Forces and potentials from energy bounds for ¹A′ and ³A′ in LiHeH⁴⁺ (isosceles triangle with apex angle 150°, R = 1.25 bohr)

Two electrons move in the continuum around fixed nuclei: Li and He are each a distance R from H, at an angle of 150°, where R = 1.25. In atomic units Ĥ = h₁ + h₂ + 1/r₁₂, with h = −∇²/2 − 3/r_Li − 1/r_H − 2/r_He. Energies omit the nuclear repulsion, 2/1.25 + 3/1.25 + 6/2.4148 ≈ 6.485. The point group is Cs, with Li at (1.01, 0, 0), H at (−0.22, −0.26, 0) and He at (−1.40, 0.13, 0). In each of the sectors ¹A′ (totally symmetric) and ³A′, the levels are E₀ ≤ E₁ ≤ …, with each multiplet counted once. What does an enclosure of E₀ prove about the exact state?

Bounds are rounded outwards (lower ones and ρ down, upper ones up), and the factor 2λ + 2c − s is rounded up. Relative widths come from the printed numbers.

Certified lower bounds on the levels of h include −6.165 (1a′), −4.239 (2a′), −3.090 (3a′) and −2.610 (4a′). Their sums bound the levels of Ĥ, as the repulsion is positive. Bazley's projection, 1/r₁₂ ≥ (Q r₁₂ Q)⁻¹ with Q spanned by the pairs of 22 orbitals, restores part of it:

sector | some low configurations without repulsion | Bazley's E₀ ≥ | Bazley's E₁ ≥
¹A′ | (1a′)² −12.330, 1a′ 2a′ −10.404, 1a′ 3a′ −9.255 | −10.803 | −9.852
³A′ | 1a′ 2a′ −10.404, 1a′ 3a′ −9.255, 1a′ 4a′ −8.775 | −9.902 | −8.602

A normalized ψ of K correlated Gaussians has λ = ⟨Ĥ⟩ and r = (Ĥ − λ)ψ. Even with half its kinetic energy, h is certified to stay above −12. So with T the electrons' kinetic energy and any s > 0, Ĥ + c ≥ (T + s)/2 for c = 24 + s/2. Given ρ ≤ E₁ and μ ≥ ⟨r|(Ĥ + c)⁻¹|r⟩, the weighted Temple inequality bounds λ − E₀ by ε = μ(ρ + c)/(ρ − λ). Where Bazley's bound on E₀ is closer, ε is the distance to that. The part χ of ψ orthogonal to the exact state lies above ρ and has ⟨χ|Ĥ − E₀|χ⟩ ≤ ε, so ‖χ‖² ≤ b = ε/(ρ − λ) and ⟨χ|T|χ⟩ ≤ τ = 2ε + (2λ + 2c − s)b. By hydrogen's inequality ⟨χ|1/r|χ⟩ ≤ ‖χ‖‖∇χ‖, its 1/r₁₂ is at most √(bτ), and its Σ1/r over both electrons twice that. For an operator A ≥ 0, √⟨A⟩ obeys the triangle inequality, so the exact mean lies between the two values (√⟨ψ|A|ψ⟩ ± √⟨χ|A|χ⟩)², once the larger is divided by 1 − b. Each step is rounded outwards, with μ covering the rounding of λ, and each ± has one more unit in its last digit for the rounding of the root before it.

¹A′ has ρ = −9.852, s = 5 and c = 26.5. Some smaller bases give:

K | λ | μ | ε | b | τ | √(T in ψ) ± √τ | exact T
32 | −10.6625 | 0.00255 | 0.0524 | 0.0647 | 1.84 | 2.64 ± 1.37 | [1, 18]
64 | −10.66352 | 0.000295 | 0.00606 | 0.00747 | 0.212 | 2.637 ± 0.462 | [4.7, 9.7]
128 | −10.663634 | 2.76×10⁻⁵ | 0.000567 | 0.000699 | 0.0198 | 2.637 ± 0.142 | [6.2, 7.8]

At K = 256 (45 s), λ = −10.6636433 and μ = 3.24×10⁻⁶. Rounding up, ε = 0.0000665, b = 0.0000665/0.8116433 = 8.20×10⁻⁵, τ = 2·0.0000665 + 26.68·8.20×10⁻⁵ = 0.00233 and √(bτ) = 0.000438.

A | mean in ψ | its root ± √(bound in χ) | exact mean | relative width
T | 6.95375 | 2.6370 ± 0.0484 | [6.70, 7.22] | 7.5%
1/r₁₂ | 1.46410 | 1.2100 ± 0.0211 | [1.41, 1.52] | 7.5%
Σ1/r_Li | 5.13538 | 2.2661 ± 0.0297 | [5.00, 5.28] | 5.5%
Σ1/r_H | 1.81228 | 1.3462 ± 0.0297 | [1.73, 1.90] | 9.4%
Σ1/r_He | 0.93154 | 0.9652 ± 0.0297 | [0.87, 0.99] | 13%

³A′ has ρ = −8.602, s = 5 and c = 26.5. Some smaller bases give:

K | λ | μ | ε | b | τ | √(T in ψ) ± √τ | exact T
32 | −9.8911 | 0.00358 | 0.0109 | 0.00846 | 0.261 | 2.546 ± 0.512 | [4.1, 9.5]
64 | −9.89251 | 0.000401 | 0.00557 | 0.00432 | 0.134 | 2.546 ± 0.368 | [4.7, 8.6]
128 | −9.892669 | 4.05×10⁻⁵ | 0.000562 | 0.000436 | 0.0135 | 2.546 ± 0.118 | [5.8, 7.1]

At K = 256 (48 s), λ = −9.8926841 and μ = 5.29×10⁻⁶. Rounding up, ε = 0.0000734, b = 0.0000734/1.2906841 = 5.69×10⁻⁵, τ = 2·0.0000734 + 28.22·5.69×10⁻⁵ = 0.00176 and √(bτ) = 0.000317.

A | mean in ψ | its root ± √(bound in χ) | exact mean | relative width
T | 6.48258 | 2.5461 ± 0.0421 | [6.27, 6.70] | 6.6%
1/r₁₂ | 0.48791 | 0.6985 ± 0.0180 | [0.463, 0.514] | 10%
Σ1/r_Li | 3.48594 | 1.8671 ± 0.0253 | [3.39, 3.59] | 5.7%
Σ1/r_H | 1.86218 | 1.3646 ± 0.0253 | [1.79, 1.94] | 8.1%
Σ1/r_He | 2.27159 | 1.5072 ± 0.0253 | [2.19, 2.35] | 7.0%

The total energy E is E₀ ∈ [λ − ε, λ] plus the centres' own [6.4846, 6.4847]. The virial theorem gives the force on a uniform stretch, −R dE/dR = E + ⟨T⟩:

state | E | E + ⟨T⟩ | dE/dR | the frame tends to
¹A′ | [−4.1792, −4.1789] | [2.5208, 3.0411] | [−2.44, −2.01] | expand
³A′ | [−3.4082, −3.4079] | [2.8618, 3.2921] | [−2.64, −2.28] | expand

The exact means are ordered (with overlapping ones in braces) as follows.
T: {³A′, ¹A′}
1/r₁₂: ³A′ < ¹A′
Σ1/r_Li: ³A′ < ¹A′
Σ1/r_H: {¹A′, ³A′}
Σ1/r_He: ¹A′ < ³A′